Bounds on the magnetization of the Hubbard model on the diamond chain at n = 1

Spin-½ electrons move on an infinite one-dimensional lattice with sites A, B and C in each cell. Each cell's bonds, with the far end's cell offset in brackets, are A–B, A–C, B–A(1), C–A(1). Coordination numbers are 4 for A, and 2 for B and C.

  H = −Σ_bonds t T_ij + Σ_sites (U/2) q_i²,

with T_ij = Σ_σ (c†_iσ c_jσ + h.c.) and q_i = n_i − 1. Here t = 1 and U = 6. There is n = 1 electron per site. Let m be twice the total Sᶻ per site, and e(m) the lowest energy per site at that m. How large can m be in a ground state, with and without a field term −b m?

Bounds are rounded outwards (lower ones down, upper ones up), the lines' intercepts down and trial values Φ up. Percentages come from the printed numbers, and the percentage of saturation is rounded up.

Lower bounds come from Anderson's argument. In a symmetry-averaged state equivalent terms have equal means, so one cell of H − 2bSᶻ has the same mean as any cluster operator h with the same total coefficient for each type of term. That mean is at least the lowest level of h over all particle numbers. The equivalent sites are B ~ C. The coefficients are optimized on the sites A0 B0 C0 A1, and then on A0 B0 C0 A1 B1 C1 A2 B2, there with T_ij and S_i·S_j allowed on further pairs (S_i the spin at i), in 39 s a point. Sites are named by position, so B1 is site B of cell 1. Upper bounds are from matrix-product states of bond dimension up to 56. The gap between the two is given relative to the energy 0.4679 that the lowest trial state gains over uncorrelated sites, filled at random so as to minimize just the on-site terms. These have energy 0.

At m = 1/9, with sites numbered from 1 as listed, the coefficients on four sites, at b = 0.11, round to
  h = −4(T_12 + T_13 + T_24 + T_34)/4 + 3(q_1² + q_4²)/2 + 6(q_2² + q_3²)/2 − 0.22(Sᶻ_1 + Sᶻ_4)/2 − 0.44(Sᶻ_2 + Sᶻ_3)/2.
With 0, 1, 2, … electrons the lowest levels are about 9.00, 4.52, 0.86, −0.93, −1.986, −0.93, 0.86, 4.52, 9.00. The proved minimum gives e ≥ [−1.9862 + 0.11 × 1/3]/3 ≥ −0.6499.

At m = 7/9, the coefficients on four sites, at b = 1.22, round to
  h = −4(T_12 + T_13 + T_24 + T_34)/4 + 3(q_1² + q_4²)/2 + 6(q_2² + q_3²)/2 − 2.44(Sᶻ_1 + Sᶻ_4)/2 − 4.88(Sᶻ_2 + Sᶻ_3)/2.
The levels are about 9.00, 3.57, −0.65, −2.76, −3.662, −2.76, −0.65, 3.57, 9.00. The proved minimum gives e ≥ [−3.6622 + 1.22 × 7/3]/3 ≥ −0.2719. A separate certificate, not shown, has less rounded coefficients, and its own minimum over all particle numbers gives −0.2716.

The table's other lower bounds, including all those on 8 sites, come from separate certificates that are not shown. Unless stated otherwise, what follows uses the better lower bound in each row. Full polarization is m = 1. Each certificate holds at every m, as a line of slope b below e(m).
m | lower bound, 4 sites | lower bound, 8 sites | upper bound | gap | the better bound's line
0 | −0.6556 | −0.4869 | −0.4671 | 4.2% | −0.4869
1/9 | −0.6499 | −0.4869 | −0.4673 | 4.2% | −0.4869
1/3 | −0.6011 | −0.4869 | −0.4679 | 4.1% | −0.5026 + 0.047m
5/9 | −0.5377 | −0.4024 | −0.3743 | 6.0% | −0.7797 + 0.679m
2/3 | −0.4074 | −0.3181 | −0.2998 | 3.9% | −0.8655 + 0.821m
7/9 | −0.2716 | −0.2205 | −0.2082 | 2.6% | −0.9921 + 0.992m
The fully polarized state is a single product state, with e(1) = 0 exactly.

Without a field, no line may lie above a trial energy at the ground state's m. Here the state with m = 1/3 reaches −0.4679, so m ≤ (−0.4679 + 0.7797)/0.679 ≤ 0.46. That is 46% of saturation at most. The lattice is bipartite and half filled, so Lieb's theorem gives finite periodic samples a ground state with m up to 1/3, from sublattices of 2 and 1 sites per cell. By convexity and spin reversal e(0) is the minimum, so full polarization costs at least 0.0000 + 0.4679 = 0.4679 and at most 0.0000 + 0.4869 = 0.4869 per site. To beat the state with m = 7/9, saturation needs b ≥ (0.0000 + 0.2082)/(2/9) ≥ 0.936.

In a field, m minimizes e − bm. A line a + sm and a trial value Φ of e − bm then require a + (s − b)m ≤ Φ.
  At b = 0.2 the state with m = 1/3 reaches −0.5345, so m ≥ (−0.5345 + 0.4869)/(0 − 0.2) ≥ 0.23 and m ≤ (−0.5345 + 0.7797)/(0.679 − 0.2) ≤ 0.52.
  At b = 0.4 the state with m = 1/3 reaches −0.6012, so m ≥ (−0.6012 + 0.4869)/(0 − 0.4) ≥ 0.28 and m ≤ (−0.6012 + 0.8655)/(0.821 − 0.4) ≤ 0.63.
  At b = 0.6 the state with m = 5/9 reaches −0.7076, so m ≥ (−0.7076 + 0.5026)/(0.047 − 0.6) ≥ 0.37 and m ≤ (−0.7076 + 0.8655)/(0.821 − 0.6) ≤ 0.72.
  At b = 0.8 the state with m = 2/3 reaches −0.8331, so m ≥ (−0.8331 + 0.7797)/(0.679 − 0.8) ≥ 0.44 and m ≤ (−0.8331 + 0.9921)/(0.992 − 0.8) ≤ 0.83.

Convexity also brackets the field that holds a given m between chords (lower limits under 0.01 are left out):
  m = 1/9: b ≤ (−0.4679 + 0.4869)/(2/9) ≤ 0.09
  m = 1/3: b ≤ (−0.3743 + 0.4869)/(2/9) ≤ 0.51
  m = 5/9: b ≥ (−0.4024 + 0.4679)/(2/9) ≥ 0.29 and b ≤ (−0.2082 + 0.4024)/(2/9) ≤ 0.88
  m = 2/3: b ≥ (−0.3181 + 0.3743)/(1/9) ≥ 0.50 and b ≤ (0.0000 + 0.3181)/(1/3) ≤ 0.96
  m = 7/9: b ≥ (−0.2205 + 0.2998)/(1/9) ≥ 0.71 and b ≤ (0.0000 + 0.2205)/(2/9) ≤ 1.00